The first gap of a non-separable three-dimensional optical lattice, without searching the zone

An atom in the infinite continuum has H = −(∂x² + ∂y² + 1.5∂z²) + V, of period 2π in each coordinate, with

V = −2.5 C₁ − 2 C₂ − 1.5 C₃ + 0.8 C₄ − 0.8 C₅ − 0.6 C₆ + 0.6 C₇
C₁ = cos x
C₂ = cos y
C₃ = cos z
C₄ = cos x cos y
C₅ = cos 2y
C₆ = cos y cos z
C₇ = cos x cos y cos z

All quantities are dimensionless, and Eₙ(k) is the nth Bloch level. Bound Δ = min E₂(k) − max E₁(k).

Bounds are rounded outwards (lower ones down, upper ones up). Percentages and bounds on Δ come from the printed numbers.

First compare with separable potentials. For factors in [−1, 1], a product falls short of 1 by at most the sum of their shortfalls, and is at most the mean of their squares. Both bounds are exact at the origin:

−1 + cos x + cos y ≤ C₄ ≤ 1/2 + (1/4) cos 2x + (1/4) cos 2y
−1 + cos y + cos z ≤ C₆ ≤ 1/2 + (1/4) cos 2y + (1/4) cos 2z
−2 + cos x + cos y + cos z ≤ C₇ ≤ 1/2 + (1/6) cos 2x + (1/6) cos 2y + (1/6) cos 2z
V ≥ V₋ = −2.3 − 1.1 cos x − 0.6 cos y − 0.95 cos 2y − 0.9 cos z − 0.15 cos 2z
V ≤ V₊ = 1.3 − 2.5 cos x + 0.3 cos 2x − 2.6 cos y − 0.5 cos 2y − 2.1 cos z + 0.1 cos 2z

Their bands are sums of one-dimensional bands, whose edges are periodic or antiperiodic levels. Leaving out the constants:

axis | V₋: band 1 starts above | V₋: band 2 starts above | V₊: band 1 ends below
x | −0.441 | 0.609 | −1.344
y | −0.369 | 0.497 | −1.732
z | −0.254 | 0.768 | −0.912

So E₁ ≤ 1.3 − 1.344 − 1.732 − 0.912 = −2.688 and, exciting along y, E₂ ≥ −2.3 − 0.441 + 0.497 − 0.254 = −2.498. That proves Δ ≥ 0.19.

Next put walls at x, y, z = ±π. Every Bloch state is allowed by free (Neumann) walls, and every state within hard (Dirichlet) walls obeys any Bloch condition. So at all k, E₂ is at least the second free level N₂, and E₁ at most the first hard level D₁. The box's states separate by parity. Term by term V ≥ −(2.5×1 + 2×1 + 1.5×1 + 0.8×1 + 0.8×1 + 0.6×1 + 0.6×1) = −8.8, and subdividing the cell proves V ≥ v = −6.01.

The factor cosⁿ(x/2) vanishes on the walls, and has ⟨−∂x²⟩ = n²/(8n − 4) and ⟨cos hx⟩ = n!²/[(n − h)!(n + h)!]. The product with n = 3, 4 and 2 has kinetic energy 9/20 + 4/7 + 1/2, and ⟨C₁⟩ = 3/4, ⟨C₂⟩ = 4/5, ⟨C₃⟩ = 2/3, ⟨C₄⟩ = 3/5, ⟨C₅⟩ = 2/5, ⟨C₆⟩ = 8/15 and ⟨C₇⟩ = 2/5. So D₁ ≤ −2.873, which with the bound from V₋ gives Δ ≥ 0.375.

N₂ is the least of the second all-even free level and the other parities' lowest ones.

In large bases of sines and cosines, Ritz's method and a Schur complement, with V ≥ −6.01 on the omitted functions, give:

walls | first function | its energy | lowest level | second level
free | 1 | 0 | [−3.005, −3.004] | [−0.810, −0.809]
free | sin(z/2) | 1.125 | [−1.444, −1.443] | –
free | sin(y/2) | 1.25 | [−1.193, −1.192] | –
free | sin(x/2) | 1.5 | [−1.64475, −1.64474] | –
free | sin(y/2) sin(z/2) | 2.225 | [0.254, 0.255] | –
free | sin(x/2) sin(z/2) | 2.625 | [0.149, 0.150] | –
free | sin(x/2) sin(y/2) | 2.95 | [0.692, 0.693] | –
free | sin(x/2) sin(y/2) sin(z/2) | 3.85 | [2.192, 2.193] | –
hard | cos(x/2) cos(y/2) cos(z/2) | −2 | [−2.94724, −2.94723] | –

So N₂ ≥ −1.64475, from the sin(x/2) level, D₁ ≤ −2.94723, and Δ ≥ 1.30248. Conversely, E₂ ≤ −1.64474 at k = (1/2, 0, 0) and E₁ ≥ −2.94724 at (1/2, 1/2, 1/2), so Δ ≤ 1.30250. Reflected in the walls, a box's states are Bloch states, and here the walls lose nothing within the precision. Smaller bases, with at least one function for each level, fall short of that upper bound on Δ as follows.

kinetic energy up to | free functions | N₂ ≥ | D₁ ≤ | Δ ≥ | relative shortfall | time
1 | 10 | −5.48 | −1.99 | −3.49 | 368% | 53 ms
2.5 | 28 | −4.34 | −1.99 | −2.35 | 280% | 0.2 s
5 | 65 | −2.33 | −2.83 | 0.50 | 62% | 44 ms
10 | 158 | −1.663 | −2.942 | 1.279 | 1.8% | 60 ms
20 | 400 | −1.64477 | −2.94711 | 1.30234 | 0.012% | 72 ms
40 | 1050 | −1.64475 | −2.94723 | 1.30248 | 0.0015% | 0.3 s

Moving one pair of walls to 0 and 2π gives N₂ ≥ −2.993 and D₁ ≤ −1.616 for x; N₂ ≥ −2.999 and D₁ ≤ −1.142 for y; N₂ ≥ −2.966 and D₁ ≤ −1.429 for z. Each of these fails to separate the bands.